Matching powers in a factorization for a sextic potential in five dimensions

(a) A particle in five dimensions has H = −∇² + V with V = r⁶/4 − 3r⁴ + 23r²/4 (ħ²/2m = 1). E₀ is its lowest energy. Choose the factorization so as to cancel as much of V as possible. Does it give E₀ exactly?
(b) As in (a), with V = 9r⁶/4 − 9r⁴ − 5r²/4.
(c) As in (a), with V = 4r⁶ − 12r⁴ − 19r²/4.

Bounds are rounded outwards (lower ones down, upper ones up). Gaps and percentages come from the rounded numbers as printed.

(a) The ground state has no node, so work among radial states. Here ∇²ψ = ψ″ + 4ψ′/r, with weight r⁴.

For real W(r), integrating ‖ψ′ + Wψ‖² by parts gives H = A†A + U, with A = d/dr + W and U = V + div W − W², where div W = W′ + 4W/r (it is enough to treat ψ that vanish near r = 0). As A†A ≥ 0, E₀ ≥ inf U, and a number lies under U if the difference can be written with no negative term. Take W = ar³ + br, and cancel the coefficients in U of
  r⁶: 1/4 − a² = 0, take a = 1/2
  r⁴: −2ab − 3 = −b − 3 = 0, so b = −3

With W = r³/2 − 3r,
  div W = 7r²/2 − 15 and W² = r⁶/4 − 3r⁴ + 9r²
  U = r²/4 − 15
  U + 15 = r²/4 ≥ 0
so E₀ ≥ −15, though not with equality, as U isn't constant.

It pays to cancel less. For W = 7r³/15 − 41r/15,
  div W = 49r²/15 − 41/3 and W² = 49r⁶/225 − 574r⁴/225 + 1681r²/225
  U = 29r⁶/900 − 101r⁴/225 + 1391r²/900 − 41/3
  U + 69/5 = 29r⁶/900 − 101r⁴/225 + 1391r²/900 + 2/15 = (r² − 7)²(29r²/900 + 1/480) + (1/7200)(r² − 15)² ≥ 0
so E₀ ≥ −69/5 = −13.8.

Upper bound. The mean energy of any trial state is at least E₀. Take ψ = φ = r^(43/2) e^(−15r²/8), so that ψ′/φ = 43/(2r) − 15r/4. Averaging over the normalized φ², ⟨rⁿ⁺²⟩/⟨rⁿ⟩ = 2(n + 48)/15, so ⟨1/r²⟩ = 15/92, ⟨r²⟩ = 32/5, ⟨r⁴⟩ = 128/3 and ⟨r⁶⟩ = 13312/45. Then
  kinetic = ⟨225r²/16 − 645/4 + 1849/(4r²)⟩ = 90 − 645/4 + 27735/368 = 1515/368
  potential = ⟨r⁶/4 − 3r⁴ + 23r²/4⟩ = 3328/45 − 128 + 184/5 = −776/45
and E₀ ≤ 1515/368 − 776/45 < −13.12.

So −13.80 ≤ E₀ ≤ −13.12, a gap of 8.9% of the zero-point energy (7.64). Numerically (uncertified) E₀ ≈ −13.387. On the same scale the lower bounds −15.00 and −13.80 miss it by 21% and 5.4%, and the upper by 3.5%.

(b) Take W = ar³ + br, and cancel the coefficients in U of
  r⁶: 9/4 − a² = 0, take a = 3/2
  r⁴: −2ab − 9 = −3b − 9 = 0, so b = −3

With W = 3r³/2 − 3r,
  div W = 21r²/2 − 15 and W² = 9r⁶/4 − 9r⁴ + 9r²
  U = r²/4 − 15
  U + 15 = r²/4 ≥ 0
so E₀ ≥ −15, though not with equality, as U isn't constant.

It pays to cancel less. For W = 22r³/15 − 29r/10,
  div W = 154r²/15 − 29/2 and W² = 484r⁶/225 − 638r⁴/75 + 841r²/100
  U = 89r⁶/900 − 37r⁴/75 + 91r²/150 − 29/2
  U + 727/50 = 89r⁶/900 − 37r⁴/75 + 91r²/150 + 1/25 = (89/900)r²(r² − 5/2)² + (1/900)(r² − 6)² + 7r²/3600 ≥ 0
so E₀ ≥ −727/50 = −14.54.

Upper bound. Take ψ = φ = r¹⁰ e^(−5r²/2), so that ψ′/φ = 10/r − 5r. Averaging over the normalized φ², ⟨rⁿ⁺²⟩/⟨rⁿ⟩ = (n + 25)/10, so ⟨1/r²⟩ = 10/23, ⟨r²⟩ = 5/2, ⟨r⁴⟩ = 27/4 and ⟨r⁶⟩ = 783/40. Then
  kinetic = ⟨25r² − 100 + 100/r²⟩ = 125/2 − 100 + 1000/23 = 275/46
  potential = ⟨9r⁶/4 − 9r⁴ − 5r²/4⟩ = 7047/160 − 243/4 − 25/8 = −3173/160
and E₀ ≤ 275/46 − 3173/160 = −50979/3680 < −13.85.

So −14.54 ≤ E₀ ≤ −13.85, a gap of 6.7% of the zero-point energy (10.3). Numerically (uncertified) E₀ ≈ −14.388. On the same scale the lower bounds −15.00 and −14.54 miss it by 5.9% and 1.5%, and the upper by 5.2%.

(c) Take W = ar³ + br, and cancel the coefficients in U of
  r⁶: 4 − a² = 0, take a = 2
  r⁴: −2ab − 12 = −4b − 12 = 0, so b = −3

With W = 2r³ − 3r,
  div W = 14r² − 15 and W² = 4r⁶ − 12r⁴ + 9r²
  U = r²/4 − 15
  U + 15 = r²/4 ≥ 0
so E₀ ≥ −15, though not with equality, as U isn't constant.

It pays to cancel less. For W = 59r³/30 − 29r/10,
  div W = 413r²/30 − 29/2 and W² = 3481r⁶/900 − 1711r⁴/150 + 841r²/100
  U = 119r⁶/900 − 89r⁴/150 + 91r²/150 − 29/2
  U + 366/25 = 119r⁶/900 − 89r⁴/150 + 91r²/150 + 7/50 = (r² − 7/3)²(119r²/900 + 4289/183600) + (7/20400)(r² − 55/9)² ≥ 0
so E₀ ≥ −366/25 = −14.64.

Upper bound. Take ψ = φ = r⁹ e^(−3r²), so that ψ′/φ = 9/r − 6r. Averaging over the normalized φ², ⟨rⁿ⁺²⟩/⟨rⁿ⟩ = (n + 23)/12, so ⟨1/r²⟩ = 4/7, ⟨r²⟩ = 23/12, ⟨r⁴⟩ = 575/144 and ⟨r⁶⟩ = 575/64. Then
  kinetic = ⟨36r² − 108 + 81/r²⟩ = 69 − 108 + 324/7 = 51/7
  potential = ⟨4r⁶ − 12r⁴ − 19r²/4⟩ = 575/16 − 575/12 − 437/48 = −253/12
and E₀ ≤ 51/7 − 253/12 = −1159/84 < −13.79.

So −14.64 ≤ E₀ ≤ −13.79, a gap of 7.5% of the zero-point energy (11.4). Numerically (uncertified) E₀ ≈ −14.516. On the same scale the lower bounds −15.00 and −14.64 miss it by 4.2% and 1.1%, and the upper by 6.4%.